Building Bazley's bound for ¹Ag, ³B₂u and ¹B₂u in H₆⁴⁺ (2 × 3 ladder, R = 1.25 bohr)

Two electrons move in the continuum around fixed nuclei: H(1), H(2) and H(3) are one row of a square grid of spacing R, and H(4), H(5) and H(6) lie beside them in that order, where R = 1.25. In atomic units Ĥ = h₁ + h₂ + 1/r₁₂, with h = −∇²/2 − 1/r_H(1) − 1/r_H(2) − 1/r_H(3) − 1/r_H(4) − 1/r_H(5) − 1/r_H(6). Energies omit the nuclear repulsion, 7·1/1.25 + 4·1/1.768 + 2·1/2.5 + 2·1/2.795 ≈ 9.378. The point group is D2h, with H(1) at (−0.63, −1.25, 0) and H(2) at (−0.63, 0, 0) and the others placed by symmetry. In each of the sectors ¹Ag (totally symmetric), ³B₂u (transforming like y) and ¹B₂u, the levels are E₀ ≤ E₁ ≤ …, with each multiplet counted once. Which configurations carry the lower bound on E₀?

Bounds are rounded outwards (lower ones down, upper ones up). Gaps and percentages come from the printed numbers.

The states of h below −0.88 are counted by the eigenvalues above 1 of its Birman–Schwinger kernel. Expanding that in 1224 Sturmians, with a bound on the rest, shows that eigenvalue number 29 is at most 0.97, so there are only 28: 7×ag + 5×b₂u + 5×b₃u + 4×b₁u + 2×b₁g + 2×b₃g + 2×b₂g + au. Gaussian orbitals |i⟩ approximate those, and b₃u + 2×ag + b₁g + b₂u + b₃g + b₂g more, marked °, allow for correlation. Bounds on their residuals prove h ≥ Σ eᵢ|i⟩⟨i| − 0.88(1 − P), where P projects on all 35. These are the main ones used below, with their radius about the centre of charge, their mean inverse distance from each kind of centre (which shows where they sit) and their e:

orbital | √⟨r²⟩ | ⟨1/r_H(1)⟩ | ⟨1/r_H(2)⟩ | e
1ag | 1.11 | 0.74 | 1.13 | −4.159
1b₂u | 1.55 | 0.83 | 0.71 | −3.269
1b₃u | 1.47 | 0.66 | 0.97 | −2.970
1b₁u | 1.71 | 0.55 | 0.68 | −2.404
2ag | 1.9 | 0.70 | 0.75 | −2.379
1b₁g | 1.9 | 0.70 | 0.60 | −2.168
3ag | 2.3 | 0.48 | 0.54 | −1.866
2b₂u | 3.0 | 0.44 | 0.43 | −1.565
5ag | 3.7 | 0.37 | 0.39 | −1.249
3b₂u | 3.0 | 0.42 | 0.40 | −1.214
5b₂u | 5.0 | 0.27 | 0.27 | −0.927
8ag° | 3.0 | 0.49 | 0.68 | −0.520
6b₂u° | 3.0 | 0.61 | 0.67 | −0.466

Without repulsion a configuration has its bare energy, the sum of its e. A state with an electron outside P is only known to lie above −4.159 − 0.88 = −5.039, a ceiling on every bound from these orbitals. Bazley's projection restores part of the repulsion: by Cauchy–Schwarz, 1/r₁₂ is at least the operator that is (Q r₁₂ Q)⁻¹ on a set Q of configurations and 0 elsewhere, so that replacement lowers every level. A bound is set either by an eigenvalue of the matrix inside Q or by something left outside. Q starts from the lowest configuration. Each later step adds the lowest one outside if that holds the bound down, and otherwise the one that gains most at that step. The first few give a certificate: with their bare energies D on a diagonal and a rounded matrix M ≥ Q r₁₂ Q, completing squares in D + M⁻¹ − x leaves as many negative ones as there are eigenvalues below x. That is done with the exact M⁻¹ and shown rounded, without terms under 0.0005, and rounding M and x can leave it a little below the table's row for the same configurations. The conclusions use each table's last row, and not these short certificates.

¹Ag has 9·10/2 (ag⊗ag) + 6·7/2 (b₂u⊗b₂u) + 6·7/2 (b₃u⊗b₃u) + 4·5/2 (b₁u⊗b₁u) + 3·4/2 (b₁g⊗b₁g) + 3·4/2 (b₃g⊗b₃g) + 3·4/2 (b₂g⊗b₂g) + 1·2/2 (au⊗au) = 116 configurations. From above, 128 correlated Gaussians give −7.5009, which leaves 0.8171 to recover from bare (1ag)².

added to Q | its bare energy | bound set by | E₀ ≥ | recovered
(1ag)² | −4.159 − 4.159 = −8.318 | Q's matrix | −7.625 | 84.8%
1ag 2ag | −4.159 − 2.379 = −6.538 | Q's matrix | −7.605 | 87.3%
(1b₃u)² | −2.970 − 2.970 = −5.940 | Q's matrix | −7.592 | 88.9%
(1b₂u)² | −3.269 − 3.269 = −6.538 | Q's matrix | −7.581 | 90.2%
1ag 3ag | −4.159 − 1.866 = −6.025 | Q's matrix | −7.574 | 91.1%
(1b₁u)² | −2.404 − 2.404 = −4.808 | Q's matrix | −7.570 | 91.5%
1ag 8ag° | −4.159 − 0.520 = −4.679 | Q's matrix | −7.567 | 91.9%
all 116 |  | Q's matrix | −7.538 | 95.5%

For the first three, with x = −7.593:

rows of M | rows of M⁻¹, to four decimals | diagonal of D + M⁻¹ − x
1.443  −0.347  −0.245 | 0.7408  0.1316  0.0950 | 0.0158
−0.347  1.946  0.011 | 0.1316  0.5373  0.0139 | 1.5923
−0.245  0.011  1.896 | 0.0950  0.0139  0.5396 | 2.1926

The quadratic form is about 2.193(v₃ + 0.043v₁ + 0.006v₂)² + 1.592(v₂ + 0.082v₁)² + 0.0009v₁². Outside Q nothing is below (1b₂u)² at −6.538, so E₀ ≥ −7.593, against the table's −7.592.

³B₂u has 9·6 (ag⊗b₂u) + 6·3 (b₃u⊗b₁g) + 4·3 (b₁u⊗b₃g) + 3·1 (b₂g⊗au) = 87 configurations. From above, 128 correlated Gaussians give −6.8936, which leaves 0.5344 to recover from bare 1ag 1b₂u.

added to Q | its bare energy | bound set by | E₀ ≥ | recovered
1ag 1b₂u | −4.159 − 3.269 = −7.428 | Q's matrix | −6.945 | 90.4%
1b₂u 2ag | −3.269 − 2.379 = −5.648 | Q's matrix | −6.926 | 93.9%
1ag 2b₂u | −4.159 − 1.565 = −5.724 | Q's matrix | −6.921 | 94.9%
1b₃u 1b₁g | −2.970 − 2.168 = −5.138 | Q's matrix | −6.918 | 95.4%
2ag 2b₂u | −2.379 − 1.565 = −3.944 | Q's matrix | −6.916 | 95.8%
1b₂u 5ag | −3.269 − 1.249 = −4.518 | Q's matrix | −6.915 | 96.0%
1ag 5b₂u | −4.159 − 0.927 = −5.086 | Q's matrix | −6.914 | 96.2%
all 87 |  | Q's matrix | −6.905 | 97.9%

For the first three, with x = −6.925:

rows of M | rows of M⁻¹, to four decimals | diagonal of D + M⁻¹ − x
2.08  −0.52  −0.30 | 0.5112  0.0965  0.0439 | 0.0082
−0.52  2.65  0.23 | 0.0965  0.3981  −0.0209 | 1.6751
−0.30  0.23  2.99 | 0.0439  −0.0209  0.3405 | 1.5415

The quadratic form is about 1.675(v₂ + 0.058v₁ − 0.013v₃)² + 1.541(v₃ + 0.029v₁)² + 0.0013v₁². Outside Q nothing is below 1ag 3b₂u at −5.373, so E₀ ≥ −6.925, against the table's −6.921.

¹B₂u has 9·6 (ag⊗b₂u) + 6·3 (b₃u⊗b₁g) + 4·3 (b₁u⊗b₃g) + 3·1 (b₂g⊗au) = 87 configurations. From above, 128 correlated Gaussians give −6.6214, which leaves 0.8066 to recover from bare 1ag 1b₂u.

added to Q | its bare energy | bound set by | E₀ ≥ | recovered
1ag 1b₂u | −4.159 − 3.269 = −7.428 | Q's matrix | −6.743 | 84.9%
1ag 2b₂u | −4.159 − 1.565 = −5.724 | Q's matrix | −6.725 | 87.2%
1b₃u 1b₁g | −2.970 − 2.168 = −5.138 | Q's matrix | −6.714 | 88.5%
1b₂u 3ag | −3.269 − 1.866 = −5.135 | Q's matrix | −6.707 | 89.4%
1b₂u 2ag | −3.269 − 2.379 = −5.648 | Q's matrix | −6.701 | 90.1%
1ag 6b₂u° | −4.159 − 0.466 = −4.625 | Q's matrix | −6.697 | 90.6%
1ag 5b₂u | −4.159 − 0.927 = −5.086 | Q's matrix | −6.689 | 91.6%
all 87 |  | Q's matrix | −6.667 | 94.3%

For the first three, with x = −6.716:

rows of M | rows of M⁻¹, to four decimals | diagonal of D + M⁻¹ − x
1.460  −0.378  −0.247 | 0.7230  0.0899  0.0871 | 0.0110
−0.378  2.961  0.080 | 0.0899  0.3493  −0.0029 | 1.3413
−0.247  0.080  1.967 | 0.0871  −0.0029  0.5194 | 2.0974

The quadratic form is about 2.097(v₃ + 0.042v₁ − 0.001v₂)² + 1.341(v₂ + 0.067v₁)² + 0.0013v₁². Outside Q nothing is below 1b₂u 2ag at −5.648, so E₀ ≥ −6.716, against the table's −6.714.

Taking out of the full Q every configuration with an orbital of one symmetry lowers the bounds by:

orbitals | ¹Ag | ³B₂u | ¹B₂u
ag | 0.780 (to bare (1ag)²) | 0.523 (to bare 1ag 1b₂u) | 0.761 (to bare 1ag 1b₂u)
b₂u | 0.022 | 0.523 (to bare 1ag 1b₂u) | 0.761 (to bare 1ag 1b₂u)
b₃u | 0.017 | 0.004 | 0.016
b₁g | 0.001 | 0.004 | 0.016
b₁u | 0.006 | 0.002 | 0.006
b₃g | 0.001 | 0.002 | 0.006
b₂g | 0.001 | under 0.001 | under 0.001
au | under 0.001 | under 0.001 | under 0.001

The full bounds took 35 s. In the vector that attains each (uncertified), the slack comes from the projected repulsion and from replacing h by e. Those two parts reach from the unrounded bound up to that vector's own true energy, and so need not add up to the gap to the Gaussians' upper bound. That gap is also given relative to the ionization energy (the ion's ground energy, from a separate trial function, less this level's upper bound: −4.158 + 7.500 = 3.342 for ¹Ag, −4.158 + 6.893 = 2.735 for ³B₂u, −4.158 + 6.621 = 2.463 for ¹B₂u).

sector | leading weights | true − projected repulsion | ⟨h₁ + h₂⟩ − bare | gap
¹Ag | (1ag)² 0.978, 1ag 2ag 0.0083, (1b₂u)² 0.0068 | 0.7799 − 0.7359 = 0.0440 | 0.0025 | 0.0371 (1.1%)
³B₂u | 1ag 1b₂u 0.992, 1b₂u 2ag 0.0047, 1ag 2b₂u 0.0014 | 0.5185 − 0.5094 = 0.0091 | 0.0032 | 0.0114 (0.42%)
¹B₂u | 1ag 1b₂u 0.982, 1ag 2b₂u 0.0085, 1b₃u 1b₁g 0.0024 | 0.7809 − 0.7257 = 0.0552 | 0.0036 | 0.0456 (1.9%)